Ternary alloy on the stacked triangular lattice: how to share the energy among clusters

The infinite stacked triangular lattice consists of the integer points (x, y, z), with metric R² = x² + xy + y² + 2z². Each site holds an atom X, Y or Z. An X or Y has the energy −μ, and a pair of them has V, labelled by its symmetry class and species. Z has no energy.

class | R² | example | pairs per site
1 | 1 | (0,0,0) to (1,0,0) | 3
2 | 2 | (0,0,0) to (0,0,1) | 1

Bound the ground-state energy per site, E₀, for (V₁_XX, V₁_YY, V₁_XY, V₂_XX, V₂_YY, V₂_XY, μ_X, μ_Y) = (4, 2, −1, 1, 2, 2, 8, 5), (6, 3, 3, 1, 1, −3, 15, 8) and (10, 2, 1, 2, 1, 3, 8, 10).

With θ and P the fractions of sites and of ordered pairs that hold those species, the energy per site is E = 3V₁_XX P₁_XX + 3V₁_YY P₁_YY + 6V₁_XY P₁_XY + V₂_XX P₂_XX + V₂_YY P₂_YY + 2V₂_XY P₂_XY − μ_X θ_X − μ_Y θ_Y. If a cluster's energy ε averages to E over its symmetry images, then E₀ ≥ min ε. Equal shares divide each coefficient by the number of such terms in the cluster. Optimized shares, from a linear program, move weight between terms that are congruent under the lattice's symmetries. Consistent marginals also allow differences of congruent products that are not in H, which average to zero too. Every bound is checked exactly on all states. The clusters need not be nested, and a site's letter also stands for its value.

sites | cluster | terms in θ_X, θ_Y, P₁_XX, P₁_YY, P₁_XY, P₂_XX, P₂_YY, P₂_XY | states up to symmetry
4 | a (0,0,0), b (1,0,0), c (0,0,1), d (1,0,1) | 4, 4, 2, 2, 4, 2, 2, 4 | 27
6 | a (0,0,0), b (1,0,0), c (0,1,0), d (0,0,1), e (1,0,1), f (0,1,1) | 6, 6, 6, 6, 12, 3, 3, 6 | 92
8 | a (0,0,0), b (1,0,0), c (0,1,0), d (1,1,0), e (0,0,1), f (1,0,1), g (0,1,1), k (1,1,1) | 8, 8, 10, 10, 20, 4, 4, 8 | 1053

The 4-site cluster can be checked by hand. The table below lists its states up to symmetry, with their sums of the terms in θ_X, θ_Y, P₁_XX, P₁_YY, P₁_XY, P₂_XX, P₂_YY, P₂_XY, and their energies.
For (4, 2, −1, 1, 2, 2, 8, 5), equal shares for (θ_X, θ_Y, P₁_XX, P₁_YY, P₁_XY, P₂_XX, P₂_YY, P₂_XY) are (−2, −5/4, 6, 3, −3/2, 1/2, 1, 1), which gives ε₁ ≥ −8.
For (6, 3, 3, 1, 1, −3, 15, 8), equal shares are (−15/4, −2, 9, 9/2, 9/2, 1/2, 1/2, −3/2), which gives ε₂ ≥ −15/2.
For (10, 2, 1, 2, 1, 3, 8, 10), equal shares are (−2, −5/2, 15, 3, 3/2, 1, 1/2, 3/2), which gives ε₃ ≥ −5.

abcd | sums of its terms | 4ε₁ | 4ε₂ | 2ε₃
ZZZZ | 0, 0, 0, 0, 0, 0, 0, 0 | 0 | 0 | 0
ZZZX | 1, 0, 0, 0, 0, 0, 0, 0 | −8 | −15 | −4
ZZZY | 0, 1, 0, 0, 0, 0, 0, 0 | −5 | −8 | −5
ZZXX | 2, 0, 1, 0, 0, 0, 0, 0 | 8 | 6 | 22
ZZXY | 1, 1, 0, 0, 1, 0, 0, 0 | −19 | −5 | −6
ZZYY | 0, 2, 0, 1, 0, 0, 0, 0 | 2 | 2 | −4
ZXZX | 2, 0, 0, 0, 0, 1, 0, 0 | −14 | −28 | −6
ZXZY | 1, 1, 0, 0, 0, 0, 0, 1 | −9 | −29 | −6
ZXXZ | 2, 0, 0, 0, 0, 0, 0, 0 | −16 | −30 | −8
ZXXX | 3, 0, 1, 0, 0, 1, 0, 0 | 2 | −7 | 20
ZXXY | 2, 1, 0, 0, 1, 0, 0, 1 | −23 | −26 | −7
ZXYZ | 1, 1, 0, 0, 0, 0, 0, 0 | −13 | −23 | −9
ZXYX | 2, 1, 0, 0, 1, 1, 0, 0 | −25 | −18 | −8
ZXYY | 1, 2, 0, 1, 0, 0, 0, 1 | −2 | −19 | −5
ZYZY | 0, 2, 0, 0, 0, 0, 1, 0 | −6 | −14 | −9
ZYXX | 2, 1, 1, 0, 0, 0, 0, 1 | 7 | −8 | 20
ZYXY | 1, 2, 0, 0, 1, 0, 1, 0 | −20 | −11 | −10
ZYYZ | 0, 2, 0, 0, 0, 0, 0, 0 | −10 | −16 | −10
ZYYX | 1, 2, 0, 0, 1, 0, 0, 1 | −20 | −19 | −8
ZYYY | 0, 3, 0, 1, 0, 0, 1, 0 | 1 | −4 | −8
XXXX | 4, 0, 2, 0, 0, 2, 0, 0 | 20 | 16 | 48
XXXY | 3, 1, 1, 0, 1, 1, 0, 1 | −5 | −3 | 21
XXYY | 2, 2, 1, 1, 0, 0, 0, 2 | 18 | −4 | 24
XYXY | 2, 2, 0, 0, 2, 1, 1, 0 | −32 | −6 | −9
XYYX | 2, 2, 0, 0, 2, 0, 0, 2 | −30 | −22 | −6
XYYY | 1, 3, 0, 1, 1, 0, 1, 1 | −9 | −7 | −6
YYYY | 0, 4, 0, 2, 0, 0, 2, 0 | 12 | 8 | −6

For (4, 2, −1, 1, 2, 2, 8, 5), take species Y where 2x − 2y + 3z ≡ 0, 1 mod 6; species X for 2, 5; otherwise species Z (6-site cell). Its moments (θ_X, θ_Y, P₁_XX, P₁_YY, P₁_XY, P₂_XX, P₂_YY, P₂_XY) are (1/3, 1/3, 0, 0, 1/6, 1/3, 0, 0), so E₀ ≤ −5. The table gives a lowest state of each cluster under equal shares, and its lower bounds. Gaps, in brackets, are relative to the ordering energy (a uniformly random configuration’s energy minus this one’s), −20/9 + 5 = 25/9. Consistent marginals gain nothing over optimized shares on these clusters. An entry “same” repeats the bound to its left.

sites | lowest state | equal | optimized
4 | XYXY | −8 (108%) | same
6 | ZXYYXZ | −5 | same
8 | XYYXXYYX | −31/5 (43%) | −5

So E₀ = −5. On 8 sites equal shares pick XYYXXYYX, which, averaged over the cluster's symmetries, gives ⟨bʸ⟩ = 1 but ⟨aʸ⟩ = 0 (aˣ is 1 if a holds X, and otherwise 0), although these are congruent.

For (6, 3, 3, 1, 1, −3, 15, 8), take species Y where 2x − 2y + 3z ≡ 0, 1 mod 6; species X for 3, 4; otherwise species Z (6-site cell). Its moments are (1/3, 1/3, 0, 0, 1/6, 0, 0, 1/3), so E₀ ≤ −20/3. Gaps, in brackets, are relative to the ordering energy, −28/9 + 20/3 = 32/9. Consistent marginals gain nothing over optimized shares on these clusters.

sites | lowest state | equal | optimized
4 | ZXXZ | −15/2 (23%) | same
6 | ZXYZYX | −20/3 | same
8 | XZZXYZXY | −293/40 (19%) | −20/3

So E₀ = −20/3. On 8 sites equal shares pick XZZXYZXY, which gives ⟨bʸfˣ⟩ = 0 but ⟨aʸeˣ⟩ = 1/2.

For (10, 2, 1, 2, 1, 3, 8, 10), take species Y where 2x − 2y + 3z ≡ 0, 3 mod 6; species X for 1, 2; otherwise species Z (6-site cell). Its moments are (1/3, 1/3, 0, 0, 1/6, 0, 1/3, 0), so E₀ ≤ −14/3. Gaps, in brackets, are relative to the ordering energy, −1/3 + 14/3 = 13/3. Consistent marginals gain nothing over optimized shares on these clusters.

sites | lowest state | equal | optimized
4 | ZYXY | −5 (7.7%) | same
6 | ZXYXZY | −14/3 | same
8 | YZXYYXZY | −53/10 (15%) | −14/3

So E₀ = −14/3.

The linear programs for the two largest clusters took 0.04 s on 6 sites and 0.5 s on 8 sites.